Ground-state bootstrap of two coupled Kerr oscillators with one-photon driving

Bosonic modes a and b have, with no cut-off on the number of quanta,
  H = a†²a² − a†a − (a† + a) + b†²b² − b†b − (b† + b) − 0.5(a†²b² + b†²a²) − 0.25a†b†ab.
Bound its lowest eigenvalue E₀ on both sides.

Bounds, including derived ones, are rounded outwards (lower ones down, upper ones up). Widths and growth factors come from the printed numbers, and keep two significant digits.

Means are taken in a ground state, averaged over (a, b) → (b, a) and complex conjugation, so they are real. The equations of motion are
  [a, H] = 2a†a² − a†b² − 0.25b†ab − a − 1
  [b, H] = −0.25a†ab − b†a² + 2b†b² − b − 1
Stationarity, ⟨[O, H]⟩ = 0, gives
  O = a: 2⟨a†a²⟩ − 0.25⟨b†ab⟩ − ⟨b†²a⟩ − ⟨a⟩ − 1 = 0
  O = a²: 4⟨a†a³⟩ − 0.5⟨b†a²b⟩ − 2⟨a†ab²⟩ − ⟨b²⟩ − 2⟨a⟩ = 0
  O = ab: −⟨b†a³⟩ + 1.75⟨a†a²b⟩ + 1.75⟨b†ab²⟩ − ⟨b†³a⟩ − 2.25⟨ab⟩ − ⟨a⟩ − ⟨b⟩ = 0
  O = b: −⟨b†a²⟩ − 0.25⟨a†ab⟩ + 2⟨b†b²⟩ − ⟨b⟩ − 1 = 0
No operator lowers the ground energy, so ⟨O†[H, O]⟩ ≥ 0:
  O = a: −2⟨a†²a²⟩ + ⟨b†²a²⟩ + 0.25⟨a†b†ab⟩ + ⟨a†a⟩ + ⟨a⟩ ≥ 0
  O = a†: 2⟨a†²a²⟩ − ⟨b†²a²⟩ − 0.25⟨a†b†ab⟩ + 3⟨a†a⟩ − 0.25⟨b†b⟩ − ⟨a⟩ − 1 ≥ 0
  O = a†a: 2⟨b†²a²⟩ + ⟨a⟩ ≥ 0
  O = a†b: ⟨a†b†²a³⟩ + 2.25⟨a†²b†a²b⟩ − ⟨b†³a²b⟩ − 2.25⟨a†b†²ab²⟩ + ⟨b†²a²⟩ + 4.5⟨a†b†ab⟩ − 2.25⟨b†²b²⟩ + ⟨a†ab⟩ − ⟨b†ab⟩ + ⟨b⟩ ≥ 0

By themselves, squares O†O with O above degree 2 add nothing, since their leading terms can't cancel. They count in the rows that impose both ⟨O†O⟩ ≥ 0 and ⟨O†[H, O]⟩ ≥ 0. The table has the least and greatest ⟨H⟩ that the constraints allow, for all O up to a degree, from exactly checked semidefinite duals. The width between them is relative to 0.594, the best upper bound's gain over the best coherent state, whose energy is about −6.704.

constraints | free moments | lower | upper | width | seconds
squares only | 21 | −7.406 | none | — | 0.04
both, degree 2 | 32 | −7.406 | −1.675 | 9.6 | 0.09
both, degree 3 | 71 | −7.29897 | −2.422 | 8.2 | 0.5
both, degree 4 | 130 | −7.298332878 | −7.2902 | 0.014 | 6
both, degree 5 | 213 | −7.298332832 | −7.298332831 | 1.7×10⁻⁹ | 60

A trial state with 30 oscillator states a mode gives E₀ ≤ −7.298332831. With constraints left out at degree 4, each bound's distance from the opposite end of the best interval, [−7.298332832, −7.298332831], grows by the factor in brackets:

restriction | lower | upper
O above degree 2 only annihilates | −7.361 (×1.3×10⁶) | −1.875 (×670)
O above degree 2 has at most one creation operator | −7.298397 (×1400) | −6.530 (×94)
no O above degree 2 mixes modes | −7.3035 (×1.1×10⁵) | −1.947 (×660)
⟨O†[H, O]⟩ ≥ 0 only to degree 3, stationarity kept | −7.29833318 (×7.4) | −7.156 (×18)
⟨O†O⟩ only to degree 3 | −7.298404 (×1500) | −5.843 (×180)

With ⟨H⟩ at most the trial state's energy, the constraints bound other means, beside uncertified values.

mean of | certified at degree 4 | an optimum with squares only
a†a | [2.41320, 2.41321] | 2.47
a†²a² | [4.75179, 4.75180] | 4.77
a† + a | [3.01506, 3.01507] | 2.93
a†² + a² | [3.92933, 3.92934] | 3.56
a†b + b†a | [4.75784, 4.75785] | 4.44
a†b† + ab | [4.19026, 4.19027] | 4.22
a†b†ab | [5.41387, 5.41389] | 5.84

The best coherent state, rounded to a = 1.5 and b = 1.5, gives E₀ ≤ −6.703. The ratio ⟨a†²a²⟩/⟨a†a⟩² is in [0.8159, 0.8160], so the number distribution is narrower than Poisson's. The variance of a + a† is in [0.6650, 0.6652], below the vacuum's 1. The covariance of a†a and b†b is negative, in [−0.40972, −0.40964].